Bounds on the magnetization of the Hubbard model with correlated hopping on a chain with triangles, four-rings and four sites per cell at n = 1

Spin-½ electrons move on an infinite one-dimensional lattice with sites A, B, C and D in each cell. Each cell's bonds, with the far end's cell offset in brackets, are of four types:
  α: A–B, A–D, B–C, C–D
  β: A–C
  γ: B–D(1), D–B(1)
  δ: C–A(1)
Each site has four bonds.

  H = Σ_bonds [−t T_ij + κ(X_ij + X_ji)] + Σ_sites U d_i,

with T_ij = Σ_σ (c†_iσ c_jσ + h.c.), n_i = n_i↑ + n_i↓, d_i = n_i↑ n_i↓ and X_ij = Σ_σ (c†_iσ c_jσ + h.c.) n_i,−σ. Here t = 1, κ = 0.4 and U = 1. There is n = 1 electron per site. Let m be twice the total Sᶻ per site, and e(m) the lowest energy per site at that m. How large can m be in a ground state, with and without a field term −b m?

Bounds are rounded outwards (lower ones down, upper ones up), the lines' intercepts down and trial values Φ up; a tiny safety margin can shift even round values. Percentages come from the printed numbers, and the percentage of saturation is rounded up.

Lower bounds come from Anderson's argument. In a symmetry-averaged state equivalent terms have equal means, so one cell of H − μ Σ n_i − 2bSᶻ has the same mean as any cluster operator h with the same total coefficient for each type of term. That mean is at least the lowest level of h over all particle numbers, or the sum of these if several clusters share h. The equivalent sites are A ~ C and B ~ D. The coefficients are optimized on the sites A0 B0 C0 A1 (I) and A0 B0 C0 D1 (II), and then on A0 B0 C0 D0 A1 B1 C1 D1, there with T_ij and S_i·S_j allowed on further pairs (S_i the spin at i), in 18 s a point. Sites are named by position, so B1 is site B of cell 1. Upper bounds are from matrix-product states of bond dimension up to 56. The gap between the two is given relative to the energy 0.720 that the lowest trial state gains over uncorrelated sites, filled at random so as to minimize just the on-site terms. These have energy 0.

At m = 1/4, with sites numbered from 1 as listed, the coefficients on four sites, at μ = 1.87 and b = 0.59, round to
  h on I = −0.37 T_12 − 0.68 T_23 − 0.55 T_13 − T_34 + 0.22 X_12 + 0.54 X_32 + 0.08 X_21 + 0.03 X_23 + 0.12 X_13 + 0.33 X_31 + 0.7 X_34 + 0.1 X_43 + 0.22 d_1 + 0.63 d_3 + 0.4 d_4 − 0.01 d_2 − 0.41 n_1 − 1.55 n_3 − 0.37 n_4 − 0.22 n_2 − 0.27 Sᶻ_1 − 1.09 Sᶻ_3 − 0.52 Sᶻ_4 − 0.26 Sᶻ_2.
  h on II = −2.95(T_12 + T_23)/2 − 0.45 T_13 − 2 T_24 + 0.84(X_12 + X_32)/2 + 1.49(X_21 + X_23)/2 + 0.35(X_13 + X_31)/2 + 1.3 X_24 + 0.3 X_42 + 0.75(d_1 + d_3)/2 + 1.4 d_2 + 0.61 d_4 − 1.41(n_1 + n_3)/2 − 2.98 n_2 − 0.54 n_4 − 0.48(Sᶻ_1 + Sᶻ_3)/2 − 1.68 Sᶻ_2 − 0.42 Sᶻ_4.
With 0, 1, 2, … electrons the lowest levels are about 0.00, −2.90, −3.68, −4.238, −4.240, −4.244, −4.227, −4.209, −3.86 on I; 0.00, −5.64, −7.55, −8.199, −8.200, −8.206, −8.198, −7.55, −7.10 on II. The proved minima give e ≥ [−4.2440 − 8.2062 + 1.87 × 4 + 0.59]/4 ≥ −1.096. A separate certificate, not shown, has less rounded coefficients, and its own minima over all particle numbers give −1.093.

At m = 5/6, the coefficients on four sites, at μ = 1.59 and b = 1.75, round to
  h on I = −0.22 T_12 − 0.38 T_23 − 0.27 T_13 − T_34 + 0.09 X_12 + 0.05 X_32 + 0.08 X_21 + 0.02 X_23 + 0.13 X_13 + 0.19 X_31 + 0.43 X_34 + 0.37 X_43 − 0.05 d_1 + 0.45 d_3 + 0.15 d_4 + 0.13 d_2 − 0.06 n_1 − 0.78 n_3 − 0.51 n_4 − 0.11 n_2 − 0.25 Sᶻ_1 − 1.77 Sᶻ_3 − 1.03 Sᶻ_4 − 0.62 Sᶻ_2.
  h on II = −3.4(T_12 + T_23)/2 − 0.73 T_13 − 2 T_24 + 1.46(X_12 + X_32)/2 + 1.5(X_21 + X_23)/2 + 0.48(X_13 + X_31)/2 + 0.97 X_24 + 0.63 X_42 + 1.45(d_1 + d_3)/2 + 1.45 d_2 + 0.42 d_4 − 1.83(n_1 + n_3)/2 − 2.38 n_2 − 0.69 n_4 − 3.95(Sᶻ_1 + Sᶻ_3)/2 − 4.41 Sᶻ_2 − 1.97 Sᶻ_4.
The levels are about 0.00, −2.47, −3.14, −3.296, −3.296, −3.294, −3.286, −3.06, −2.24 on I; 0.00, −6.77, −8.89, −10.065, −10.065, −9.72, −9.09, −8.04, −6.48 on II. The proved minima give e ≥ [−3.2960 − 10.0651 + 1.59 × 4 + 1.75 × 10/3]/4 ≥ −0.292.

The table's other lower bounds, including all those on 8 sites, come from separate certificates that are not shown. Unless stated otherwise, what follows uses the better lower bound in each row. Full polarization is m = 1. Each certificate holds at every m, as a line of slope b below e(m).
m | lower bound, 4 sites | lower bound, 8 sites | upper bound | gap | the better bound's line
0 | −1.125 | −0.927 | −0.720 | 29% | −0.927 − 0.001m
1/4 | −1.093 | −0.893 | −0.715 | 25% | −1.094 + 0.801m
1/2 | −0.875 | −0.673 | −0.577 | 13% | −1.192 + 1.037m
2/3 | −0.583 | −0.500 | −0.422 | 11% | −1.193 + 1.039m
3/4 | −0.438 | −0.413 | −0.338 | 10% | −1.529 + 1.488m
5/6 | −0.292 | −0.276 | −0.243 | 4.6% | −1.653 + 1.652m
The fully polarized state is a single product state, with e(1) = 0 exactly.

Without a field, no line may lie above a trial energy at the ground state's m. Here the state with m = 0 reaches −0.720, so m ≤ (−0.720 + 1.192)/1.037 ≤ 0.46. That is 46% of saturation at most. By convexity and spin reversal e(0) is the minimum, so full polarization costs at least 0.000 + 0.720 = 0.72 and at most 0.000 + 0.927 = 0.927 per site. To beat the state with m = 5/6, saturation needs b ≥ (0.000 + 0.243)/(1/6) ≥ 1.458.

In a field, m minimizes e − bm. A line a + sm and a trial value Φ of e − bm then require a + (s − b)m ≤ Φ.
  At b = 0.3 the state with m = 1/4 reaches −0.790, so m ≤ (−0.790 + 1.193)/(1.039 − 0.3) ≤ 0.55.
  At b = 0.7 the state with m = 1/2 reaches −0.927, so m ≤ (−0.927 + 1.653)/(1.652 − 0.7) ≤ 0.77.
  At b = 1 the state with m = 2/3 reaches −1.088, so m ≥ (−1.088 + 0.927)/(−0.001 − 1) ≥ 0.16 and m ≤ (−1.088 + 1.653)/(1.652 − 1) ≤ 0.87.
  At b = 1.3 the state with m = 5/6 reaches −1.326, so m ≥ (−1.326 + 1.193)/(1.039 − 1.3) ≥ 0.50 and m ≤ (−1.326 + 1.653)/(1.652 − 1.3) ≤ 0.93.

Convexity also brackets the field that holds a given m between chords (lower limits under 0.01 are left out):
  m = 1/4: b ≤ (−0.338 + 0.893)/0.5 ≤ 1.11
  m = 1/2: b ≥ (−0.673 + 0.715)/0.25 ≥ 0.16 and b ≤ (−0.243 + 0.673)/(1/3) ≤ 1.29
  m = 2/3: b ≥ (−0.500 + 0.715)/(5/12) ≥ 0.51 and b ≤ (0.000 + 0.500)/(1/3) ≤ 1.50
  m = 3/4: b ≥ (−0.413 + 0.577)/0.25 ≥ 0.65 and b ≤ (0.000 + 0.413)/0.25 ≤ 1.66
  m = 5/6: b ≥ (−0.276 + 0.577)/(1/3) ≥ 0.90 and b ≤ (0.000 + 0.276)/(1/6) ≤ 1.66